Choosing N-representability conditions beyond P, Q and G: two C–H σ bonds and one lone pair of the molecule COC(=N)S with its C1–H6, C1–H7 and C1–H8 bonds stretched to 1.50 Å

The molecule C₂H₅NOS (SMILES COC(=N)S, with its heavy atoms numbered from the left), with its C1–H6, C1–H7 and C1–H8 bonds stretched from 1.09 to 1.50 Å. We keep 6 electrons in 5 localized RHF/6-31G orbitals, and freeze the other 42. Filled in the mean field: 1 = p(O), 2 = σ(C1–H7), 3 = σ(C1–H8). Empty: 4 = σ*(C1–H7), 5 = σ*(C1–H8).

H = Σ h_pq E_pq + ½ Σ (pq|rs)(E_pq E_rs − δ_qr E_ps), where E_pq = a_p†a_q + b_p†b_q, and a and b annihilate up and down electrons. Our bounds are for this finite model, defined by these rounded integrals, with h_pq = h_qp, (pq|rs) = (qp|rs) = (rs|pq) and all others zero. Repulsion integrals under 8 were replaced by their mean field. All energies are in millihartree.
h11 = −2367, h22 = −2346, h33 = −2346, h44 = −1868, h55 = −1868, h12 = 54, h13 = −54, h14 = 1, h15 = −1, h23 = −145, h24 = −277, h25 = −20, h34 = −20, h35 = −277, h45 = −6
(11|11) = 724, (11|22) = 264, (11|33) = 264, (11|44) = 275, (11|55) = 275, (22|22) = 576, (22|33) = 346, (22|44) = 550, (22|55) = 347, (33|33) = 576, (33|44) = 347, (33|55) = 550, (44|44) = 568, (44|55) = 349, (55|55) = 568
(14|14) = 10, (15|15) = 10, (23|23) = 17, (24|24) = 162, (25|25) = 18, (34|34) = 18, (35|35) = 162, (45|45) = 17
(11|14) = 53, (11|15) = −53, (11|24) = 48, (11|25) = −8, (11|34) = −8, (11|35) = 48, (11|45) = −18, (22|14) = −25, (22|15) = 9, (22|23) = 23, (22|24) = 15, (22|25) = −9, (22|34) = 32, (22|35) = 89, (33|14) = −9, (33|15) = 25, (33|23) = 23, (33|24) = 89, (33|25) = 32, (33|34) = −9, (33|35) = 15, (44|13) = 8, (44|14) = −26, (44|15) = 8, (44|23) = 16, (44|24) = −9, (44|25) = −11, (44|34) = 27, (44|35) = 94, (55|12) = −8, (55|14) = −8, (55|15) = 26, (55|23) = 16, (55|24) = 94, (55|25) = 27, (55|34) = −11, (55|35) = −9
(12|24) = −14, (13|35) = 14, (14|15) = −8, (23|24) = 19, (23|25) = 13, (23|34) = 13, (23|35) = 19, (23|45) = 10, (24|35) = 45, (24|45) = −13, (25|34) = 8, (25|45) = 14, (34|45) = 14, (35|45) = −13

How cheaply can we bound the energy E of the lowest singlet to within 0.1? The variational 2-RDM (two-electron reduced density matrix) lower bound, or bootstrap, is a semidefinite program. Its unknowns are the one- and two-body moments (expectation values), and it minimizes ⟨H⟩ under conditions that the true state meets. The moments that it finds, the minimizer, need not be those of any state. They can be taken real, and averaged over spin rotations. We start with the sum rules ⟨N⟩ = 6, ⟨E_pq N⟩ = 6⟨E_pq⟩ and ⟨S²⟩ = 0, and with ⟨O†O⟩ ≥ 0 for every O that removes two electrons (the P condition), adds two (Q) or moves one (G). At each step we try further conditions, going on to larger ones, up to a limit, if none gains much. We shortlist them by their results, and from that list keep the cheapest that meets the target, or else the cheapest that gains at least nine tenths as much as the best.

For orbital 1, say, α1 = a1†a1, β1 = b1†b1, α1′ = 1 − α1, n1 = E11, m1 = 2 − n1, S1 is its spin, and z1, s1 and d1 project on zero, single and double occupation. A configuration lists the number of electrons in each orbital. The upper bound comes from a trial state, here the lowest singlet eigenvector, at −8837.193. Its main configurations, with their weights rounded down, are 22200 94.5%, 20220 2.4%, 22002 2.4%, 21111 0.25%, 20022 0.07%, 21120 0.03%. Numbers are computed in floating point unless they are called proved. Proved bounds are rounded outwards. Unproved energies and gains can be off by 1 in their last digit, as we round them so that they add up. Working uses the printed numbers, an expectation value given without working uses the unrounded moments, and a 0 may be a small number rounded.

Step 1. P, Q and G give −8838.900, which leaves a gap of 1.707. We show a few of the moments, rounded, in units of 10⁻⁵. We mostly pick ones that differ a lot from the trial state's, or that a test below depends on.
moment | meaning | trial state | minimizer
d4 | σ*(C1–H7) doubly occupied | 2636 | 2738
m2m3 | holes in σ(C1–H7) times holes in σ(C1–H8) | 648 | 1206
n4n5 | electrons in σ*(C1–H7) times electrons in σ*(C1–H8) | 595 | 1228
S3·S4 | spin correlation of σ(C1–H8) and σ*(C1–H7) | 51 | 110
E32² | a pair from σ(C1–H7) to σ(C1–H8) | 603 | 1445
E23E54 | electrons from σ(C1–H8) to σ(C1–H7) and from σ*(C1–H7) to σ*(C1–H8) | −2796 | −3859
E52E43 | electrons from σ(C1–H7) to σ*(C1–H8) and from σ(C1–H8) to σ*(C1–H7) | −260 | −2166
Against the trial state, the minimizer changes the terms of H that move no electrons by +1.63. Among the others, it saves most on moving two electrons from σ(C1–H7) and σ(C1–H8) to σ*(C1–H7) and σ*(C1–H8) (−1.35), then a pair from σ(C1–H7) to σ*(C1–H7) (−0.80), then a pair from σ(C1–H8) to σ*(C1–H8) (−0.80).

Erdahl's T1 condition is ⟨O†O + OO†⟩ ≥ 0 for any sum O of products of three annihilators. The three-body terms cancel. T2 is like T1, but for products of a creator followed by two annihilators. The negative eigenvalues of the whole T1 matrix, over spin orbitals, add up to −2681 in those units, with most weight on products of the orbitals 245 (16%), 345 (16%), 234 (16%) and 235 (16%). Those of T2 add up to −15852, led by 4†35 (7%), 5†24 (7%), 2†35 (7%) and 3†24 (7%).

To find the numbered tests, we scan thousands of simple inequalities at the minimizer, and pick a few that it breaks, favouring short ones with a large estimated gain. For contrast, we sometimes add one that it meets.

(1) This tests the amplitude for moving two electrons from σ(C1–H8) and σ*(C1–H7) to σ(C1–H7) and σ*(C1–H8) with the T2 operators u = b3†a3a5, v = b3†a2a4 and w = b2†a3a4, writing (u,v) for ⟨u†v + vu†⟩.
(u,u) = ⟨α3β3′α5 + α3′β3α5′⟩ = ⟨α3′ − α3′β3′ − α3′α5 + β3′α5⟩ = 2837 − 2721 − 2813 + 2727 = 30
(v,v) = ⟨α2β3′α4 + α2′β3α4′⟩ = ⟨α2′ − α2′β3′ − α2′α4 + β3′α4⟩ = 2837 − 350 − 2813 + 353 = 27
(w,w) = ⟨β2′α3α4 + β2α3′α4′⟩ = ⟨α3′ − β2′α3′ + β2′α4 − α3′α4⟩ = 2837 − 350 + 2727 − 279 = 4935
(u,v) = ⟨a3†a5†a4a2⟩ = −24
(u,w) = ⟨−a5†b2†b3a4⟩ = 759
(v,w) = ⟨−a3†b3†b2a2⟩ = −723
For O = 4u − 3v − w, (O,O) = 16(30) + 9(27) + 4935 − 24(−24) − 8(759) + 6(−723) = −4176, which is impossible. The trial state gives 1927. Mixing in 4176/6103 ≈ 68% of the trial state would repair it, so alone it can close at most that much of the gap.

(2) Let T = S1 + S2 + S3, the spin of p(O), σ(C1–H7) and σ(C1–H8), and X = s3 − s1 − s2. If just 3 is singly occupied, X = 1 and a spin is left over, so T² ≥ ¾. Otherwise X ≤ 0. So T² ≥ ¾X.
⟨T² − ¾X⟩ = ⟨(3/2) s1 + (3/2) s2 + 2 S1·S2 + 2 S1·S3 + 2 S2·S3⟩ = (3/2)(32) + (3/2)(233) + 2(−11) + 2(−11) + 2(−145) = 63.5, so it holds. The trial state gives 171.

(3) The spin of σ(C1–H8) can couple to σ*(C1–H7) only while that holds one electron, and S3·S4 is −¾ in a singlet and ¼ in a triplet. So S3·S4 ≤ ¼ s4.
⟨¼ s4 − S3·S4⟩ = ¼(230) − 110 = −52.5, which is impossible. The trial state gives 19.3.

Braces limit O to some orbitals. Three sets in braces give the orbitals for each of O's three factors. Doublet or quartet limits O to that spin. We can ask that a few orbitals have a positive reduced density matrix, with only the electron numbers and spins that the other orbitals can complete. Its higher moments are new unknowns, shared with any other condition on those orbitals.
A condition's cost is its number of Lagrange multipliers: one for an equation or inequality, and r(r + 1)/2 for each spin block with r rows, which makes 1000 for P, Q and G. Its least eigenvalue is that of its matrix at the current minimizer, in the moments' units, with a row for each distinct product of operators. Its gain is the rise in the bound when we add it and solve again. A density matrix has a row for each allowed state. Higher moments are chosen to make the least eigenvalue as large as possible, even where kept conditions share them.
To search for good orbitals for a type of condition, we estimate the gains of many choices, solve with up to three of the most promising, and list the best. Other candidates may just take the orbitals of a numbered test. In all we solve with 17 conditions, and list 10.
condition | cost | least eigenvalue | gain
(2) alone | 1 | – | 0.000
(1) alone | 1 | – | 0.466
quartet T2 on {4,5} | 3 | −1.2 | 0.000
(1) with any coefficients | 6 | −162 | 0.532
density matrix of {3,4} | 15 | −38 | 0.085
(3) for every choice of orbitals | 20 | – | 0.066
T2 on {3,5}†{4}{2,4} | 24 | −150 | 0.140
T1 on {2,3,4} | 37 | −85 | 0.274
doublet T1 on {4,5}{2,4,5}{3,4,5} | 105 | −277 | 1.207
T1 on {4,5}{2,4,5}{3,4,5} | 115 | −277 | 1.207
We keep doublet T1 on {4,5}{2,4,5}{3,4,5}, and the gap falls to 0.500.

Step 2. The unit is now 10⁻⁴.
moment | meaning | trial state | minimizer
d4 | σ*(C1–H7) doubly occupied | 264 | 266
m1 | holes in p(O) | 5 | 10
m1n4 | holes in p(O) times electrons in σ*(C1–H7) | 5 | 14
m2n4 | holes in σ(C1–H7) times electrons in σ*(C1–H7) | 1067 | 1080
E42E53 | electrons from σ(C1–H7) to σ*(C1–H7) and from σ(C1–H8) to σ*(C1–H8) | −863 | −923

The negative eigenvalues of T1 add up to −61, led by 234 (11%), 235 (11%), 245 (10%) and 345 (10%). Those of T2 add up to −391, led by 4†35 (7%), 5†24 (7%), 2†35 (5%) and 3†24 (5%).

(4) This tests the amplitude for moving two electrons from σ(C1–H7) and σ*(C1–H7) to σ(C1–H8) and σ*(C1–H8) with the T2 operators u = b3†a2a4, v = b4†a4a5 and w = b5†a3a4.
(u,u) = ⟨α2β3′α4 + α2′β3α4′⟩ = ⟨α2′ − α2′β3′ − α2′α4 + β3′α4⟩ = 280 − 21 − 274 + 18 = 3
(v,v) = ⟨α4β4′α5 + α4′β4α5′⟩ = ⟨β4 − α4β4 + α4α5 − β4α5⟩ = 282 − 266 + 10 − 21 = 5
(w,w) = ⟨α3α4β5′ + α3′α4′β5⟩ = ⟨α4 − α3′α4 + α3′β5 − α4β5⟩ = 282 − 14 + 266 − 21 = 513
(u,v) = ⟨a5†b3†b4a2⟩ = −4
(u,w) = ⟨−a2†b5†b3a3⟩ = 22
(v,w) = ⟨a5†b5†b4a3⟩ = 19
For O = 12u + 10v − w, (O,O) = 144(3) + 100(5) + 513 + 240(−4) − 24(22) − 20(19) = −423, which is impossible. The trial state gives 75. So alone it can close at most 423/498 ≈ 85% of the gap.

T2′ extends T2 by letting each of its two squares add its own single annihilators, on any of the same orbitals, to O.
We solve with 23 conditions, and list 11.
condition | cost | least eigenvalue | gain
(4) alone | 1 | – | 0.034
quartet T2 on {1,2} | 3 | 0.77 | 0.000
(4) with any coefficients | 6 | −1.7 | 0.034
T1 on {2,3,5} | 37 | −0.60 | 0.003
quartet T2 on {2,3,5} | 45 | −0.67 | 0.005
quartet T1 | 55 | 0 | 0.000
T2 on {2,4,5}†{5}{3,4} | 99 | −1.9 | 0.054
T1 on {2,5}{3,4}{2,3,5} | 115 | −2.3 | 0.041
T1 on {2,3,4,5} | 220 | −3.4 | 0.115
T1 on {2,4}{3,5}{1,3,4,5} | 289 | −3.2 | 0.120
T2′ on {2,4,5}†{5}{3,4,5} | 297 | −1.9 | 0.062
We keep T1 on {2,3,4,5}, and the gap falls to 0.385.

Step 3.
moment | meaning | trial state | minimizer
m1 | holes in p(O) | 5 | 10
z2 | σ(C1–H7) empty | 259 | 260
m2m3 | holes in σ(C1–H7) times holes in σ(C1–H8) | 65 | 52
S2·S3 | spin correlation of σ(C1–H7) and σ(C1–H8) | −18 | −20
E42E53 | electrons from σ(C1–H7) to σ*(C1–H7) and from σ(C1–H8) to σ*(C1–H8) | −863 | −911

The negative eigenvalues of T1 add up to −40, led by 245 (13%), 345 (13%), 244 (9%) and 355 (9%). Those of T2 add up to −285, led by 4†35 (6%), 5†24 (6%), 2†24 (4%) and 3†35 (4%).

(5) This tests the amplitude for moving two electrons from σ(C1–H8) and σ*(C1–H7) to σ(C1–H7) and σ*(C1–H8) with the T2 operators u = b2†a2a3, v = b5†a4a5, w = b4†a2a5 and x = b2†a1a3.
(u,u) = ⟨α2β2′α3 + α2′β2α3′⟩ = ⟨β2′ − α2′β2′ + α2′α3′ − β2′α3′⟩ = 5
(v,v) = ⟨α4α5β5′ + α4′α5′β5⟩ = ⟨β5 + α4α5 − α4β5 − α5β5⟩ = 5
(w,w) = ⟨α2β4′α5 + α2′β4α5′⟩ = ⟨α5 + α2′β4 − α2′α5 − β4α5⟩ = 515
(x,x) = ⟨α1β2′α3 + α1′β2α3′⟩ = ⟨β2′ − α1′β2′ + α1′α3′ − β2′α3′⟩ = 258
(u,v) = 0
(u,w) = ⟨−a5†b2†b4a3⟩ = −44
(u,x) = ⟨a2†a1β2′ − a2†a1α3′⟩ = −17
(v,w) = ⟨−a4†b4†b5a2⟩ = −21
(v,x) = 0
(w,x) = 0
For O = 19u + 8v + 2w + x, (O,O) = 361(5) + 64(5) + 4(515) + 258 + 304(0) + 76(−44) + 38(−17) + 32(−21) + 16(0) + 4(0) = −219, which is impossible. The trial state gives 97. So alone it can close at most 219/316 ≈ 69% of the gap.

We solve with 24 conditions, and list 12. From a long list like this one we also drop some at random, but never the best of all.
condition | cost | least eigenvalue | gain
(5) alone | 1 | – | 0.012
(5) with any coefficients | 10 | −0.59 | 0.013
T2 on {3,4}†{4}{2,5} | 46 | −0.39 | 0.008
quartet T1 | 55 | 0 | 0.000
doublet T1 on {4}{1,5}{1,2,3,5} | 78 | −1.9 | 0.010
T1 on {1,2,3,5} | 220 | −2.1 | 0.059
quartet T2 on {3,4,5}†{1,3,4,5}{2,3,4,5} | 465 | −2.0 | 0.166
density matrix of {2,3,4,5} | 475 | −0.35 | 0.332
T2′ on {2,3,4} | 606 | −1.1 | 0.017
T2 on {3,4,5}†{4,5}{1,2,5} | 681 | −1.6 | 0.082
all of T1 | 875 | −4.1 | 0.245
quartet T2 | 1275 | −4.2 | 0.272
We keep the density matrix of {2,3,4,5}, and the gap falls to 0.053.

These three additions cost 800, and meet the target. Leaving out each addition in turn would lose 0.000, 0.000 and 0.332. So T1 on {2,3,4,5}, the costliest that the target can spare, could now be dropped, which would save 220 and leave a gap of 0.053. For comparison, P, Q and G would leave 0.140 with all of T1 at a cost of 875, or 0.018 with all of T2′ at a cost of 10455.

For the conditions that we kept, the Lagrange multipliers write H as a constant plus terms with nonnegative expectation values (a sum-of-squares certificate, too long to print). Rounding them and the trial state, checking in exact arithmetic and rounding the result outwards proves −8837.247 ≤ E ≤ −8837.193.
Evaluating the certificate in the trial state shows where the remaining gap is, rounded so as to add up: 0.003 in P, 0.017 in Q, 0.022 in G and 0.011 in the density matrix of {2,3,4,5}. The other conditions have under 0.001 each.